The mixture A₂B in a three-dimensional trap, with Coulomb forces

Two bosons A of mass 1 and one particle B of mass 6 move in ℝ³, each with p²/2m + ½mx² (ħ = ω = 1). A pair at distance r has V = 2/r for AA and V = 1/r for AB. E is the ground-state energy.

Bounds, including those on the pairs' levels, are rounded outwards (lower ones down, upper ones up). The gap and its percentage come from the printed numbers.

The total mass is 2 + 6 = 8. Post's identity makes H − 3/2 a sum of pair terms ½wp² + ½kr² + V, with k = mm′/8 and w = (m + m′)²/(8mm′). Bazley's projection certifies their levels.
pair | number | k | w | √(wk) | first order | level ≥
AA | 1 | 1/8 | 1/2 | 0.2500 | 0.3750 + 1.5958 | 1.4154
AB | 2 | 3/4 | 49/48 | 0.8750 | 1.3125 + 1.0447 | 2.2326
So E ≥ 1.5 + 1.4154 + 2 × 2.2326 = 7.3806.

The internal kinetic energy of A₂ can be reshared, since any normalized mix of pᵢ − P/N, pⱼ − P′/N′ and two species' relative momentum is conjugate to r, with P and P′ their total momenta. A share s from N bosons of total mass M gives like pairs w = 4s/M, and n unlike pairs √w = Σ√(s(N − 1)²/Mn) + √((M + M′)²/8MM′n). A gives 0.18 (was 1/4) to AA and 0.82 (was 3/4) to AB (0.30 s to optimize).
pair | w, rounded down | √(wk) | first order | level ≥
AA | 0.18 × 2 ≥ 0.36000 | 0.2121 | 0.3182 + 1.7324 | 1.3801
AB | [√(0.82 × 1/4) + √(1/3)]² ≥ 1.0611 | 0.89209 | 1.3381 + 1.0346 | 2.2523
Now E ≥ 1.5 + 1.3801 + 2 × 2.2523 = 7.3847.

From above take exp(−½Σar²), with a = −0.023 for AA and 0.58 for AB. A pair has ⟨r²⟩ = (3/2)R and ⟨1/r⟩ = 2/√(πR), where R is its resistance in a network of conductances a. Modes within A have stiffness −2 × 0.023 + 1 × 0.58 = 0.534. Energies are rounded up.
pair | R | (3/4)a(1/m + 1/m′) | (3/4)kR | ⟨V⟩ | all such pairs
AA | 2/0.534 ≈ 3.7453 | −0.0345 | 0.3512 | 1.1662 | 1.4829
AB | (1/2)/0.534 + 1/1.160 ≈ 1.7984 | 0.5075 | 1.0116 | 0.8415 | 4.7212
With the centre of mass, E ≤ 7.7041.

So 7.3847 ≤ E ≤ 7.7041. The gap 0.3194 is 11% of the trial state's Σ|⟨V⟩| = 2.85, and resharing gained little. Gaussians of the unrounded widths overshoot the reshared levels by totals of 0.2094 for AA and 0.0866 for AB, leaving 0.0234 for the trial state's extra kinetic energy and rounding.

Scaling every V gives:
V for AB | A's share to AB | Post | reshared | upper
0.2/r | 0.83 | 5.185 | 5.190 | 5.214
4/r | 0.78 | 13.176 | 13.176 | 14.676